Two electrons in a triple well, in one dimension

Two electrons (ħ = m = 1) move in the continuum on the whole line, in the potential v(x) = −3 exp(−(x + 3)²) − 3 exp(−x²) − 3 exp(−(x − 3)²). They have the softened Coulomb repulsion w(r) = 0.5/√(r² + 1). E is the lowest singlet, and E′ the lowest triplet.

Bounds, including those on v, orbital energies and Onsager's cost, are rounded outwards (lower ones down, upper ones up). Tabulated gaps come from the printed numbers.

Cutting the line at ±7 with Neumann conditions can only lower E, and v ≥ −0.001 outside. With one or two electrons out there, their repulsion dropped and the rest bounded as below, the energy is at least −2.039 − 0.001 = −2.040 or −2 × 0.001 = −0.002. So a lower bound for |x| < 7 holds on the whole line, up to −2.040.

Inside the cuts, orbitals 1 to 3 have energies of at least −2.0381, −1.9763, −1.9152. Dropping w gives E ≥ −2 × 2.0381 = −4.0762.

Onsager: w is positive definite, so the two electrons with countercharges 0.6, 0.6 and 0.6 at −3, 0 and 3 have energy ≥ 0, self-terms included. In place of their repulsion, v gains 0.6w(|x + 3|) + 0.6w(|x|) + 0.6w(|x − 3|), at a cost of ½(2 + 0.6² + 0.6² + 0.6²)w(0) + 0.72w(3) + 0.36w(6) ≤ 0.914. The new levels inside the cuts give E ≥ −2 × 1.600 − 0.914 = −4.114, worse than dropping w.

A preliminary trial state gives E ≤ −3.9. Bazley's inequality w ≥ P[P(w + c)⁻¹P]⁻¹P − c holds for any projection P and shift c > 0. If P keeps the orbital products with energy under the cutoff −3.9 + c, all others stay at or above −3.9, and a finite matrix gives the bound. For the orbitals (1,1) alone, ⟨w⟩ ≈ 0.262 would become 1/0.8021 − 1 ≈ 0.247 at c = 1. The cutoff −2.9 keeps six singlets and gives −3.906. The final trial state's main configurations in the first eight orbitals have these uncertified weights.
orbitals | energy | in that matrix's lowest state | in the final trial state
(1,1) | −2 × 2.0381 = −4.0762 | 0.5656 | 0.5640
(2,2) | −2 × 1.9763 = −3.9526 | 0.2716 | 0.2726
(1,3) | −2.0381 − 1.9152 = −3.9533 | 0.1627 | 0.1632
all others | – | 0.0001 | 0.0002

Rayleigh–Ritz with walls at ±7 gives upper bounds, and gaps are relative to w's effect, 0.171.
c | cutoff | Neumann states | lower | upper | gap | time
1 | −2.9 | 6 | −3.90548 | −3.90509 | 0.23% | 40 ms
2 | −1.9 | 16 | −3.905347 | −3.905284 | 0.037% | 40 ms
5 | 1.1 | 60 | −3.905330 | −3.905319 | 0.0064% | 50 ms
Neumann cuts at ±4 give −4.265 inside and −3.283 outside, and walls there give −3.691. Neumann cuts at ±5 give −3.915 inside and −2.096 outside, and walls there give −3.896. Altogether −3.905330 ≤ E ≤ −3.905319. Even without w, the enclosures of the orbital energies would leave a gap of 3.6×10⁻⁶.

The same method encloses the other state.
state | bound without w (inside the cuts) | main orbitals and weight | lower | upper | minus E
lowest triplet | −4.0144 | (1,2), 91% | −3.8990326 | −3.8990237 | [0.0062864, 0.0063063]

Other repulsions give:
w | E | E′ − E
0.05/√(r² + 1) | [−4.05115, −4.05114] | [0.04959, 0.04962]
0.125/√(r² + 1) | [−4.01799, −4.01798] | [0.03501, 0.03504]
0.25/√(r² + 1) | [−3.97275, −3.97273] | [0.01928, 0.01932]
0.75/√(r² + 1) | [−3.85148, −3.85146] | [0.00239, 0.00243]